Ground state of a quantum graph with one independent loop and eight Dirichlet ends

The wires are AB, AC, AD, CE, DG, EF, FH, GI, HK, IJ, JK, JL, CO, DO, EO, FO, GO, HO, IO, KO of length 1. On each, the Hamiltonian is −d²/dx². At an end marked O, ψ = 0. At the vertices A to L, ψ is continuous and its outgoing slopes add up to zero. Bound the lowest level λ₁.

Bounds are rounded outwards (lower ones down, upper ones up), and the tabulated energies are rounded up. Gaps come from the printed bounds.

The total length is 20, and cutting AB or JL would isolate a part from O, so rearrangement onto an interval with one free end gives λ₁ ≥ π²/1600 ≥ 0.00616.

The torsion function w solves −w″ = 1. Its vertex values, named after the vertices, obey Σ(own − neighbour's)/ℓ = Σℓ/2, summed over a vertex's wires, of lengths ℓ:

6A − 2B − 2C − 2D = 3
−2A + 2B = 1
−2A + 6C − 2E = 3
−2A + 6D − 2G = 3
−2C + 6E − 2F = 3
−2E + 6F − 2H = 3
−2D + 6G − 2I = 3
−2F + 6H − 2K = 3
−2G + 6I − 2J = 3
−2I + 6J − 2K − 2L = 3
−2H − 2J + 6K = 3
−2J + 2L = 1

So (A, B, C, D, E, F, G, H, I, J, K, L) = (951, 1100, 643, 663, 531, 503, 591, 531, 663, 951, 643, 1100)/298.

wire | ℓ | w, with x from the first end | maximum | ∫w | ∫w²
AB | 1 | 951/298 + x − x²/2 | 3.691 at B | 3.525 | 12.445
AC | 1 | 951/298 − 159x/298 − x²/2 | 3.191 at A | 2.758 | 7.696
AD | 1 | 951/298 − 139x/298 − x²/2 | 3.191 at A | 2.791 | 7.871
CE | 1 | 643/298 + 37x/298 − x²/2 | 2.165 at x = 37/298 | 2.053 | 4.229
DG | 1 | 663/298 + 77x/298 − x²/2 | 2.258 at x = 77/298 | 2.187 | 4.791
EF | 1 | 531/298 + 121x/298 − x²/2 | 1.864 at x = 121/298 | 1.818 | 3.308
FH | 1 | 503/298 + 177x/298 − x²/2 | 1.864 at x = 177/298 | 1.818 | 3.308
GI | 1 | 591/298 + 221x/298 − x²/2 | 2.258 at x = 221/298 | 2.187 | 4.791
HK | 1 | 531/298 + 261x/298 − x²/2 | 2.165 at x = 261/298 | 2.053 | 4.229
IJ | 1 | 663/298 + 437x/298 − x²/2 | 3.191 at J | 2.791 | 7.871
JK | 1 | 951/298 − 159x/298 − x²/2 | 3.191 at J | 2.758 | 7.696
JL | 1 | 951/298 + x − x²/2 | 3.691 at L | 3.525 | 12.445
CO | 1 | 643/298 − 247x/149 − x²/2 | 2.158 at C | 1.162 | 1.740
DO | 1 | 663/298 − 257x/149 − x²/2 | 2.225 at D | 1.196 | 1.844
EO | 1 | 531/298 − 191x/149 − x²/2 | 1.782 at E | 0.974 | 1.215
FO | 1 | 503/298 − 177x/149 − x²/2 | 1.688 at F | 0.927 | 1.099
GO | 1 | 591/298 − 221x/149 − x²/2 | 1.983 at G | 1.075 | 1.485
HO | 1 | 531/298 − 191x/149 − x²/2 | 1.782 at H | 0.974 | 1.215
IO | 1 | 663/298 − 257x/149 − x²/2 | 2.225 at I | 1.196 | 1.844
KO | 1 | 643/298 − 247x/149 − x²/2 | 2.158 at K | 1.162 | 1.740

For a positive function, the least value of −w″/w is a lower bound (Barta), so λ₁ ≥ 1/max w ≥ 0.2709. As a trial state, w gives λ₁ ≤ ∫w/∫w² ≈ 38.93/92.86, at most 0.4193.

Grounding one more vertex (ψ = 0 there) gives a lowest level of at most λ₂. The new torsion function peaks at 3.551 for A, 3.618 for B, 3.608 for C, 3.460 for D, 3.605 for E, 3.515 for F, 73/23 for G, 3.605 for H, 3.460 for I, 3.551 for J, 3.608 for K and 3.618 for L. With G grounded it has A = 123/46, B = 73/23, C = 45/23, D = 32/23, E = 39/23, F = 75/46, H = 39/23, I = 32/23, J = 123/46, K = 45/23, L = 73/23 and peaks at B and at L, so Barta gives λ₂ ≥ 0.315.

With more digits, the energy of w is 38.932/92.860 ≈ 0.4193, and its variance is 20/92.860 − 0.4193² ≈ 0.0396. Temple's inequality needs λ₂ above that energy, so 0.315 is of no use with w. Each further step solves −v″ = w and replaces w by v. The table gives its energy and variance, and Temple's bound both with λ₂ ≥ 0.315 and with λ₂ ≥ 0.494, which an exact count of levels proves.

step | upper | variance | lower, with 0.315 | with 0.494 | smaller gap/upper | time so far
1 | 0.4193 | 0.0396 | no bound | no bound | – | <1 ms
2 | 0.4010 | 0.00178 | no bound | 0.3818 | 4.8% | 2 ms
3 | 0.3988 | 0.00024 | no bound | 0.3962 | 0.65% | 5 ms
4 | 0.398427 | 3.52×10⁻⁵ | no bound | 0.39805 | 0.095% | 8 ms